The anatomy of a DQG certificate for BiH₃⁺, (7e, 7o)

The model geometry is C3v, with these bond lengths in Å: each Bi–H 1.76. Angle: H1–Bi–H2 109°. H is the Coulomb Hamiltonian of 7 electrons in the 7 natural orbitals of a ²A′ CASSCF/def2-SVP (core potential on Bi) solution, with 9 inner orbitals (6 a′, 3 a″) kept full. This finite model is defined by its integrals in double precision, and its lower bounds say nothing about the continuum.

Orbitals (Cs labels; main atomic weights):
1 (a′): σ(Bi–H); Bi 6s 70%, H 1s 27%
2 (a′): σ(Bi–H1); Bi 6p 44%, H1 1s 35%
3 (a″): σ(Bi–H2, Bi–H3); H2/H3 1s 53%, Bi 6p 44%
4 (a′): on Bi; Bi 6p 72%, H 1s 15%
5 (a′): σ*(Bi–H); H 1s 55%, Bi 6p 25%
6 (a′): σ*(Bi–H1); Bi 6p 52%, H1 1s 30%
7 (a″): σ*(Bi–H2, Bi–H3); Bi 6p 52%, H2/H3 1s 45%

The determinant Φ with occupations |2221000⟩ and unpaired spins up lies at −214.9358 hartree. E is H's lowest doublet eigenvalue, in millihartree (mEh) from there, and −E will be called the correlation energy. Which spin and symmetry blocks of the D, Q and G conditions carry the lower bound, and which squares hold its slack?

Energy bounds are rounded outwards (lower ones down, upper ones up). The gaps and percentages that follow come from the printed numbers, except the channels' shares in Φ and Ψ, which are rounded to add up to 100%.

⟨H⟩ is linear in the one- and two-electron density matrices (the moments), so its minimum under conditions that every state obeys is a lower bound, here certified in interval arithmetic. The minimizing moments are called the optimum. With annihilators a, occupations n = a†a and their total N, ⟨B†B⟩ ≥ 0 for any linear combination B of monomials aa (D), a†a† (Q) or a†a (G). For aaa (T1) or a†aa (T2), the three-electron terms cancel in ⟨B†B + BB†⟩ ≥ 0. T2′ is ⟨B†B + CC†⟩ ≥ 0, where C is of type a†aa and B adds single annihilators to it. The moments are averaged over the doublet (Φ's and Ψ's below, too), and obey the sum rules ⟨S²⟩ = 3/4 and ⟨X(N − 7)⟩ = 0 for X = 1 or a†a. So the 7 electrons form 15/2 singlet and 27/2 triplet pairs, as do the 7 holes. The singlet operators are P(p,q) = (a_p↑a_q↓ + a_q↑a_p↓)/√2, P(p,p) = a_p↑a_p↓ and C(p,q) = (a†_p↑a_q↑ + a†_p↓a_q↓)/√2, and the triplets are represented by R(p,q) = a_p↑a_q↑ and M(p,q) = a†_p↑a_q↓. Each condition thus splits into a singlet and a triplet channel, which are matrices with a row for each operator.

Full CI (404 ²A′ functions) gives a state Ψ with the leading weights |2221000⟩ 0.940, |2111101⟩ 0.0049, |2021020⟩ 0.0047, |2201002⟩ 0.0047, |2201200⟩ 0.0043, |2021200⟩ 0.0043 and occupations 1.986, 1.950, 1.950, 1.004, 0.049, 0.031, 0.031. Ψ proves E ≤ −59.543 and is numerically exact, so a lower bound's gap to that is its own slack. DQG gives E ≥ −73.83 in 0.1 s, a gap of 14.287 mEh, or 24% of the correlation energy.

The multipliers found write H − L = Σ w B†B, with L the bound and w ≥ 0 in mEh, up to the sum rules and the spin average. So in Φ the squares add up to −L = 73.83 mEh. These are the largest, with the leading terms of each normalized B (all such details are uncertified).
block | terms of B that annihilate Φ | its other terms | w | ⟨B†B⟩ in Φ | product
G triplet A′ | 0.59 M(1,5) − 0.50 M(2,6) + 0.50 M(3,7) + … | 0.11 M(5,4) + 0.09 M(6,2) − 0.09 M(7,3) − 0.06 M(5,1) − 0.02 M(4,4) | 450 | 0.024 | 10.8
G triplet A″ | 0.59 M(3,5) + 0.45 M(1,7) − 0.40 M(2,7) + … | −0.10 M(4,3) − 0.09 M(5,3) − 0.03 M(6,3) + 0.03 M(7,2) − 0.03 M(7,1) + … | 383 | 0.017 | 6.51
G triplet A′ | 0.59 M(2,5) − 0.45 M(1,6) − 0.40 M(2,6) + … | −0.10 M(4,2) − 0.09 M(5,2) + 0.03 M(6,2) + 0.03 M(7,3) + 0.03 M(6,1) + … | 383 | 0.017 | 6.51
D singlet A′ | 0.50 P(6,6) + 0.50 P(7,7) + 0.46 P(5,5) + … | 0.09 P(2,2) + 0.09 P(3,3) + 0.07 P(1,1) + … | 295 | 0.022 | 6.49
That is 41% of the sum.

In Ψ they add up to the gap, and the bound would be exact if every B annihilated Ψ. These are the largest there.
block | terms of B that annihilate Φ | its other terms | w | ⟨B†B⟩ in Ψ | product
Q singlet A′ | 0.84 P†(1,1) + 0.28 P†(2,2) + 0.28 P†(3,3) + … | 0.08 P†(5,5) + 0.08 P†(6,6) + 0.08 P†(7,7) − 0.04 P†(4,5) | 295 | 0.0049 | 1.45
G triplet A′ | 0.59 M(1,5) − 0.50 M(2,6) + 0.50 M(3,7) + … | 0.11 M(5,4) + 0.09 M(6,2) − 0.09 M(7,3) − 0.06 M(5,1) − 0.02 M(4,4) | 450 | 0.0027 | 1.22
G triplet A′ | 0.83 M(1,1) + 0.30 M(2,2) + 0.30 M(3,3) + … | 0.03 M(4,1) + 0.02 M(5,4) + 0.01 M(5,1) + … | 260 | 0.0033 | 0.858
G singlet A′ | 0.43 C(1,2) − 0.39 C(2,5) − 0.37 C(5,6) + … | 0.22 C(2,2) − 0.22 C(3,3) − 0.06 C(5,2) − 0.06 C(6,4) + 0.04 C(6,2) + … | 567 | 0.0013 | 0.737
That is 30% of the sum.

Each channel's share of those two sums, over all its squares before rounding, and the bound without it:
channel | rows | in Φ | in Ψ | E ≥ without it | factor on the gap
D singlet | 28 | 20% | 14% | −78.57 | ×1.33
D triplet | 21 | < 1% | 8% | −74.91 | ×1.08
Q singlet | 28 | 21% | 23% | −82.5 | ×1.61
Q triplet | 21 | < 1% | < 1% | −73.83 | ×1.00
G singlet | 49 | 26% | 26% | −101.9 | ×2.96
G triplet | 49 | 33% | 29% | −82.8 | ×1.63

Without the G singlet, the optimum violates G, for example on orbitals 2 [σ(Bi–H1)], 4 [on Bi], 5 [σ*(Bi–H)] and 6 [σ*(Bi–H1)]. Take B₁ = a†₅↑a₂↑, B₂ = a†₄↑a₆↑ and B₃ = a†₄↓a₆↓.
rounded mean of | Ψ | optimum
B₁†B₁ = n₂↑(1−n₅↑) = n₂↑ − n₂↑n₅↑ | 0.961 | 0.952
B₂†B₂ = (1−n₄↑)n₆↑ = n₆↑ − n₄↑n₆↑ | 0.008 | 0.006
B₃†B₃ = (1−n₄↓)n₆↓ = n₆↓ − n₄↓n₆↓ | 0.008 | 0.006
B₁†B₂ = a†₂↑a₅↑a†₄↑a₆↑ = a†₂↑a†₄↑a₆↑a₅↑ | −0.004 | −0.080
B₁†B₃ = a†₂↑a₅↑a†₄↓a₆↓ = a†₂↑a†₄↓a₆↓a₅↑ | −0.021 | −0.049
B₂†B₃ = a†₆↑a₄↑a†₄↓a₆↓ = −a†₄↓a†₆↑a₆↓a₄↑ | 0.000 | −0.009
For B = B₁ + 5B₂ + 4B₃, the last column gives ⟨B†B⟩ = 0.952 + 25×0.006 + 16×0.006 − 10×0.080 − 8×0.049 − 40×0.009 = −0.354, against 1.081 in Ψ.

Without the G triplet, the optimum violates G, for example on orbital 1 [σ(Bi–H)]. For B = a†₁↑a₁↓, B†B = (1−n₁↑)n₁↓ = n₁↓ − n₁↑n₁↓ has the mean 0.005 in Ψ, but −0.008 in that optimum.

Without the Q singlet, the optimum violates Q, for example on orbitals 3 [σ(Bi–H2, Bi–H3)] and 4 [on Bi]. Take B₁ = a†₃↑a†₃↓ and B₂ = a†₄↑a†₄↓.
rounded mean of | Ψ | optimum
B₁†B₁ = (1−n₃↑)(1−n₃↓) = 1 − n₃↑ − n₃↓ + n₃↑n₃↓ | 0.016 | 0.019
B₂†B₂ = (1−n₄↑)(1−n₄↓) = 1 − n₄↑ − n₄↓ + n₄↑n₄↓ | 0.009 | −0.010
B₁†B₂ = a₃↓a₃↑a†₄↑a†₄↓ = a†₄↑a†₄↓a₃↓a₃↑ | −0.001 | −0.060
The last column's −0.010 for B₂ is already impossible, and the cross term makes it worse. For B = B₁ + B₂, ⟨B†B⟩ = 0.019 − 0.010 − 2×0.060 = −0.111, against 0.023 in Ψ.

Without the D singlet, the optimum violates D, for example on orbitals 4 [on Bi] and 6 [σ*(Bi–H1)]. Take B₁ = a₄↓a₄↑ and B₂ = a₆↓a₆↑.
rounded mean of | Ψ | optimum
B₁†B₁ = n₄↑n₄↓ | 0.012 | 0.016
B₂†B₂ = n₆↑n₆↓ | 0.007 | 0.010
B₁†B₂ = a†₄↑a†₄↓a₆↓a₆↑ | −0.001 | −0.056
In the last column the cross term's size exceeds the Cauchy–Schwarz limit √(0.016×0.010) = 0.013. For B = B₁ + B₂, ⟨B†B⟩ = 0.016 + 0.010 − 2×0.056 = −0.086, against 0.017 in Ψ.

Without the D triplet, the optimum violates D, for example on orbitals 2 [σ(Bi–H1)], 3 [σ(Bi–H2, Bi–H3)], 6 [σ*(Bi–H1)] and 7 [σ*(Bi–H2, Bi–H3)]. Take B₁ = a₆↑a₂↑ and B₂ = a₇↑a₃↑.
rounded mean of | Ψ | optimum
B₁†B₁ = n₂↑n₆↑ | 0.0058 | 0.0016
B₂†B₂ = n₃↑n₇↑ | 0.0058 | 0.0016
B₁†B₂ = a†₂↑a†₆↑a₇↑a₃↑ | 0.0031 | 0.0023
In the last column the cross term's size exceeds the Cauchy–Schwarz limit √(0.0016×0.0016) = 0.0016. For B = B₁ − B₂, ⟨B†B⟩ = 0.0016 + 0.0016 − 2×0.0023 = −0.0014, against 0.0054 in Ψ.

Dropping a single symmetry block of G gives these lower bounds, and factors on the gap.
symmetry | rows | singlet | triplet
A′ | 29 | −95.9 (×2.54) | −81.9 (×1.56)
A″ | 20 | −82.3 (×1.59) | −75.81 (×1.14)

Adding three-index channels to DQG, one at a time:
added | rows | E ≥ | gap closed | seconds
T1 doublet | 112 | −63.58 | 72% | 0.2
T1 quartet | 35 | −71.72 | 15% | 0.1
T2′ doublet | 350 | −59.868 | 98% | 1.8
T2′ quartet | 147 | −64.47 | 66% | 0.5
all four | 644 | −59.837 | 98% | 1.9